Two qubits with Heisenberg exchange, and one mode with longitudinal coupling

With Pauli matrices X, Y, Z and an untruncated oscillator a, in units of a's quantum,
H = 1.5(Z₁ + Z₂) − 0.5(X₁X₂ + Y₁Y₂ + Z₁Z₂) + a†a + (Z₁ − Z₂)(a + a†).
Bound the ground energy E from below, by sums of squares and by constraints on the ground state's moments.

Bounds are rounded outwards (lower ones down, upper ones up). Gaps and percentages come from the printed numbers, unless stated otherwise.

H is real and commutes with Z₁Z₂ and the relabelling (2 → 1, 1 → 2, a → −a). A Ritz state with up to 25 quanta gives E ≤ −3.56746, which is S ≈ 0.0675 below the uncoupled level at −3.500. Dropping the square A†A with A = Z₁ − Z₂ + a leaves −2 + 1.5(Z₁ + Z₂) − 0.5(X₁X₂ + Y₁Y₂) + 1.5Z₁Z₂, so E ≥ −4.5000, a gap of 14 S.

Any other squares A†A may be dropped too, if what remains acts on the qubits alone. Letting A combine a, a† and qubit operators of the same symmetry gives −3.7611, closing 79% of that gap. Further terms in A, the best pair first, with the runners-up in brackets:
X₁X₂a and X₁X₂a†: −3.6246, 94% closed (in their place, the pair with Y₁Y₂a would reach about −3.6246 and that with (Z₁a + Z₂a) −3.7611).

Rounded, such a certificate is H = R + Σ Qᵢⱼvᵢ†vⱼ, with Q positive semidefinite and given by its lower triangle:
v = (Z₁ − Z₂, i(X₁Y₂ − Y₁X₂), a, a†, X₁X₂a, X₁X₂a†),
Q = [0.511; 0.131, 0.511; 0.467, 0.033, 0.474; 0.033, 0.033, 0, 0.026; 0.033, 0.467, −0.026, 0, 0.474; 0.033, 0.033, 0, 0.026, 0, 0.026].
Expanding reproduces H's terms with oscillators, here up to adjoints and relabelling:
Z₁a: 0.467 + 0.033 + 0.467 + 0.033 = 1
a†a: 0.474 + 0.026 + 0.474 + 0.026 = 1
iX₁Y₂a: −0.033 + 0.033 − 0.033 + 0.033 = 0
X₁X₂a†a: −2·0.026 + 2·0.026 = 0
What remains is R = −2.096 + 1.5(Z₁ + Z₂) − 0.028X₁X₂ + 0.024Y₁Y₂ + 1.544Z₁Z₂, whose lowest eigenvalue gives E ≥ −3.644. This short version closes 92% of the first gap.

Allowing every A that is linear in the oscillator is the same as minimizing ⟨H⟩ over moments of degree 2 with all ⟨A†A⟩ ≥ 0, and gives −3.6246. An eigenstate also has ⟨[H, O]⟩ = 0, which that optimum violates. For example, with shares from unrounded bounds:
[H, Z₁a] = −1 + Z₁Z₂ − Z₁a − i(X₁Y₂a − Y₁X₂a) has the mean 0.19. Imposed alone, it closes 61% of what is left.
[H, iX₁Y₂a] = −X₁X₂ − Y₁Y₂ − Z₁a + Z₂a + 3(X₁X₂a − Y₁Y₂a) − iX₁Y₂a − 2(X₁X₂a² + X₁X₂a†a + Y₁Y₂a² + Y₁Y₂a†a) has the mean −0.19. Imposed alone, it closes under 1% of what is left.
A ground state has ⟨O†[H, O]⟩ ≥ 0 as well, since O cannot lower its energy. One case limits the fourth moment:
O = a²: ⟨2(Z₁a†²a − Z₂a†²a) + 2a†²a²⟩ ≤ 0.

In the table O runs over the products whose commutator fits the degree, and ⟨Oᵢ†[H, Oⱼ]⟩ is a positive matrix.
constraints | moments | lower bound | gap/S | time
degree 2: squares | 17 | −3.6246 | 0.85 | 10 ms
and [H, O] | 17 | −3.5746 | 0.11 | 20 ms
and O†[H, O] | 17 | −3.5746 | 0.11 | 40 ms
degree 4: squares alone | 38 | −3.6245 | 0.85 | 50 ms
and O†[H, O] for O = a² | 38 | −3.5772 | 0.14 | 40 ms
and [H, O] | 38 | −3.5695 | 0.030 | 40 ms
and O†[H, O] | 38 | −3.56788* | 0.0062 | 90 ms
*Proved, but the solver was too inaccurate to tell whether these constraints give more.
Squares of degree 4 alone gain nothing beyond numerical accuracy, as their quartic terms cannot cancel. The solver's residuals are bounded with the ground state's ‖aᵏψ‖ ≤ 2ᵏ, which follows from taking those powers for O. Maximizing ⟨H⟩ under the last row's constraints gives E ≤ −3.499 with no trial state.

With ⟨H⟩ held below the Ritz bound, the sixth row encloses these moments of the equal mixture of ground states:
moment | first row's optimum (uncertified) | proved
⟨Z₁⟩ | within 1e-4 of 0 | [−0.03, 0.01]
⟨X₁X₂⟩ | 0.187 | [0.133, 0.144]
⟨Y₁Y₂⟩ | 0.187 | [0.133, 0.144]
⟨Z₁Z₂⟩ | −1.000 | [−1.00, −0.94]
⟨Z₁a⟩ | −1.938 | [−1.97, −1.89]
⟨a²⟩ | 3.877 | [3.78, 3.93]
⟨a†a⟩ | 3.815 | [3.75, 3.92]